The ground-state spin of Fe₉ as a ring of 9 with second-neighbour bonds

All 9 sites are Fe³⁺ (s = 5/2). H = Σ J Sᵢ·Sⱼ over 18 bonds (model values, cm⁻¹):
J = 60 on 1–2, 1–9, 2–3, 3–4, 4–5, 5–6, 6–7, 7–8, 8–9
J = 50 on 1–3, 1–8, 2–4, 2–9, 3–5, 4–6, 5–7, 6–8, 7–9
Without diagonalizing, which total spin from 1/2 to 45/2 has the least energy E(S)? M is the total Sᶻ.

Bounds are rounded outwards (lower ones down, upper ones up). Differences and the percentage come from the printed bounds.

Lieb–Mattis fails on the loop 1–2–3–1, with its 3 antiferromagnetic bonds. A best collinear state turns 2, 5, 8 down and frustrates 1–3, 1–9, 3–4, 4–6, 6–7, 7–9, for an energy −6187.5 + 2×2062.5 = −2062.5 and |M| = 15/2. Others tie with it at |M| = 5/2.

S(A) sums the spins on the sites A, and a ⊗ b → c gives the sizes of two spins and of their sum. In a coupled state Sᵢ acts as gᵢS(A) (projection theorem), with g = 1 at first. Joining A to B adds the energy K times the product S(A)·S(B), where K = Σ J gᵢgⱼ over the bonds between them:
  Align S(1,4,7) to 15/2: g = 1/3.
  Align S(2,5,8) to 15/2: g = 1/3.
  Align S(3,6,9) to 15/2: g = 1/3.
  S(1,4,7) with S(3,6,9), 15/2 ⊗ 15/2 → 8: product (72 − 63.75 − 63.75)/2 = −27.75, K = 3×50×(1/3)×(1/3) + 3×60×(1/3)×(1/3) = 110/3, energy −1017.5; g scales by 1/2 and 1/2.
  S(1,3,4,6,7,9) with S(2,5,8), 8 ⊗ 15/2 → 1/2: product (0.75 − 72 − 63.75)/2 = −67.5, K = 6×60×(1/6)×(1/3) + 6×50×(1/6)×(1/3) = 110/3, energy −2475.
So min E ≤ −1017.5 − 2475 = −3492.5, with S = 1/2. A matrix-product state certifies E(1/2) ≤ −3617.9. Any sector with a lower bound above that is out.

Split H − 305M into solvable pieces and their symmetry images, whose minima add up to a lower bound. M′ is a piece's own M:
  20 S₁·S₃ − 40M′ is least at 5/2 ⊗ 5/2 → 1: 20×(−7.75) − 40×1 = −195; likewise S₁·S₈, S₂·S₄, S₂·S₉, S₃·S₅, S₄·S₆, S₅·S₇, S₆·S₈ and S₇·S₉
  15 S(1,2,3)² − 75M′ is least at spin 3/2: 15×3.75 − 75×(3/2) = −56.25 [9 images]
Bonds in several pieces get their full J: 2×30 = 60 on 1–2; 30 + 20 = 50 on 1–3 (and bonds equivalent by symmetry). The pieces' fields total 3×75 + 2×40 = 305 on every site. Subtract the squares' s(s+1) terms, 3543.75. The sum is −9×195 − 9×56.25 − 3543.75 = −5805, so at M = S, E(S) ≥ −5805 + 305S. That reaches −3617.9 at S ≈ 7.17, and excludes S ≥ 15/2.

A moment bound minimizes ⟨H⟩ requiring only ⟨O†O⟩ ≥ 0 for spin polynomials O of a given degree (at degree 3, scalars and vectors on connected sites), and that S² acts as S(S+1) in the moments used. Optimality adds two facts about a sector's lowest state: ⟨[H, Sᵢ·Sⱼ×Sₖ]⟩ = 0, and ⟨[O, [H, O]]⟩ ≥ 0 for O = Σ c Sᵢ·Sⱼ. Certified bounds on E(S) (costs are for S = 1/2), with a dash where one wasn't run:
S | multiplets | degree 1 (4 moments, <0.1 s) ≥ | degree 2 (54, <0.1 s) ≥ | + optimality (54, 0.1 s) ≥ | + degree 3 (368, 0.7 s) ≥ | trial ≤
1/2 | 26,775 | −4317.6 | −3658.3 | −3654.4 | −3622.3 | −3617.9
3/2 | 50,904 | −4262.6 | −3603.1 | −3599.2 | −3568.8 | −3562.3
5/2 | 70,146 | −4170.9 | −3510.6 | – | – | –
7/2 | 83,000 | −4042.6 | −3380.8 | – | – | –
9/2 | 88,900 | −3877.6 | −3213.5 | – | – | –
11/2 | 88,200 | −3675.9 | −3008.5 | – | – | –
13/2 | 82,005 | −3437.6 | – | – | – | –
The spins not listed are already excluded.

Degree 1 removes S = 13/2; degree 2 removes S = 3/2 to 11/2. E(1/2) is enclosed to 4.4 cm⁻¹ (0.12% of 3617.9). So the ground state has S = 1/2, and not the collinear 5/2 or 15/2. The lowest level of another spin lies between −3568.8 + 3617.9 = 49.1 and −3562.3 + 3622.3 = 60 cm⁻¹ higher.

Uncertified, symmetrized ⟨Sᵢ·Sⱼ⟩ at S = 1/2 in the last relaxation (trial state in brackets), for one bond of each symmetry class: −3.66 (−3.66) on 1–2, −3.66 (−3.65) on 1–3.